Testing nine moments of two boson modes

The a are boson annihilation operators. Does any state have these means?
  (a) ⟨a₂²⟩ = −0.2, ⟨a₁a₂⟩ = 0, ⟨a₁†a₁⟩ = 0.1, ⟨a₂†a₂⟩ = 0.75, ⟨a₂†²a₂²⟩ = 0.3, ⟨a₁†a₁a₂²⟩ = −0.7, ⟨a₂†a₁a₂²⟩ = −0.3, ⟨a₂†²a₁a₂⟩ = −0.5, ⟨a₁†a₂†a₁a₂⟩ = 0.05
  (b) ⟨a₂²⟩ = 0.5, ⟨a₁a₂⟩ = 0.1, ⟨a₁†a₁⟩ = 0.56, ⟨a₂†a₂⟩ = 1.34, ⟨a₂†²a₂²⟩ = 0.66, ⟨a₁†a₁a₂²⟩ = 1, ⟨a₂†a₁a₂²⟩ = 0.1, ⟨a₂†²a₁a₂⟩ = 1.28, ⟨a₁†a₂†a₁a₂⟩ = 0.04
  (c) ⟨a₂²⟩ = 0.1, ⟨a₁a₂⟩ = 0.05, ⟨a₁†a₁⟩ = 1.05, ⟨a₂†a₂⟩ = 0.45, ⟨a₂†²a₂²⟩ = 0.2, ⟨a₁†a₁a₂²⟩ = 0, ⟨a₂†a₁a₂²⟩ = 0, ⟨a₂†²a₁a₂⟩ = 0.1, ⟨a₁†a₂†a₁a₂⟩ = 0.05
  (d) ⟨a₂²⟩ = −0.3, ⟨a₁a₂⟩ = 0.16, ⟨a₁†a₁⟩ = 0.48, ⟨a₂†a₂⟩ = 0.34, ⟨a₂†²a₂²⟩ = 0.1, ⟨a₁†a₁a₂²⟩ = −0.6, ⟨a₂†a₁a₂²⟩ = −0.1, ⟨a₂†²a₁a₂⟩ = −0.4, ⟨a₁†a₂†a₁a₂⟩ = 0.24

(a) For A = x₁·a₁†a₂† + x₂·a₁†a₂ + x₃·a₂†a₂ with real x, every state has ⟨A†A⟩ = xᵀMx ≥ 0. Here Mᵢⱼ is the real part of ⟨Oᵢ†Oⱼ⟩, for the operators O in A. The given means are real, so the adjoint of each operator has the same mean:
  M₁₁ = 1 + ⟨a₁†a₁⟩ + ⟨a₂†a₂⟩ + ⟨a₁†a₂†a₁a₂⟩; M₁₂ = ⟨a₂²⟩ + ⟨a₁†a₁a₂²⟩; M₁₃ = ⟨a₁a₂⟩ + ⟨a₂†a₁a₂²⟩
  M₂₂ = ⟨a₂†a₂⟩ + ⟨a₁†a₂†a₁a₂⟩; M₂₃ = ⟨a₂†²a₁a₂⟩
  M₃₃ = ⟨a₂†a₂⟩ + ⟨a₂†²a₂²⟩
With the given numbers, M = [[1.9, −0.9, −0.3], [−0.9, 0.8, −0.5], [−0.3, −0.5, 1.05]]. No principal 2 × 2 minor is negative. Completing squares,
  20xᵀMx = (1/4)(−9x₁ + 8x₂ − 5x₃)² + (1/236)(−69x₁ + 59x₃)² − (143/59)x₁².

The squared forms are independent, so a negative coefficient makes xᵀMx negative for some x, and no state has these means. For example, A = 2a₁†a₂ + a₁†a₂† + a₂†a₂ demands 1 + 2⟨a₁a₂⟩ + ⟨a₁†a₁⟩ + 4⟨a₂²⟩ + 6⟨a₂†a₂⟩ + 2⟨a₂†a₁a₂²⟩ + 4⟨a₂†²a₁a₂⟩ + 4⟨a₁†a₁a₂²⟩ + 5⟨a₁†a₂†a₁a₂⟩ + ⟨a₂†²a₂²⟩ ≥ 0, but 1 + 0.1 + 4·(−0.2) + 6·0.75 + 2·(−0.3) + 4·(−0.5) + 4·(−0.7) + 5·0.05 + 0.3 = −0.05.

(b) With the given numbers, M = [[2.94, 1.5, 0.2], [1.5, 1.38, 1.28], [0.2, 1.28, 2]]. Completing squares,
  50xᵀMx = (1/25)(5x₁ + 32x₂ + 50x₃)² + (1/17525)(1715x₁ + 701x₂)² − (15303/701)x₁².

No state has these means: A = −2a₁†a₂ + a₁†a₂† + a₂†a₂ demands 1 + 2⟨a₁a₂⟩ + ⟨a₁†a₁⟩ − 4⟨a₂²⟩ + 6⟨a₂†a₂⟩ + 2⟨a₂†a₁a₂²⟩ − 4⟨a₂†²a₁a₂⟩ − 4⟨a₁†a₁a₂²⟩ + 5⟨a₁†a₂†a₁a₂⟩ + ⟨a₂†²a₂²⟩ ≥ 0, but 1 + 2·0.1 + 0.56 − 4·0.5 + 6·1.34 + 2·0.1 − 4·1.28 − 4 + 5·0.04 + 0.66 = −0.26.

(c) With the given numbers, M = [[2.55, 0.1, 0.05], [0.1, 0.5, 0.1], [0.05, 0.1, 0.65]]. Completing squares,
  20xᵀMx = (2/5)(x₁ + 5x₂ + x₃)² + (1/35)(x₁ + 21x₃)² + (354/7)x₁².

No square has a negative coefficient, which proves nothing by itself. But the means are those of (1 − 2a₁† − 2a₂† + a₁†a₂† − 2a₁†² + a₂†²)|0⟩, of squared norm 20.

(d) With the given numbers, M = [[2.06, −0.9, 0.06], [−0.9, 0.58, −0.4], [0.06, −0.4, 0.44]]. Completing squares,
  50xᵀMx = (1/22)(3x₁ − 20x₂ + 22x₃)² + (1/1309)(−465x₁ + 119x₂)² − (14897/238)x₁².

No state has these means: A = 2a₁†a₂ + a₁†a₂† + a₂†a₂ demands 1 + 2⟨a₁a₂⟩ + ⟨a₁†a₁⟩ + 4⟨a₂²⟩ + 6⟨a₂†a₂⟩ + 2⟨a₂†a₁a₂²⟩ + 4⟨a₂†²a₁a₂⟩ + 4⟨a₁†a₁a₂²⟩ + 5⟨a₁†a₂†a₁a₂⟩ + ⟨a₂†²a₂²⟩ ≥ 0, but 1 + 2·0.16 + 0.48 + 4·(−0.3) + 6·0.34 + 2·(−0.1) + 4·(−0.4) + 4·(−0.6) + 5·0.24 + 0.1 = −0.26.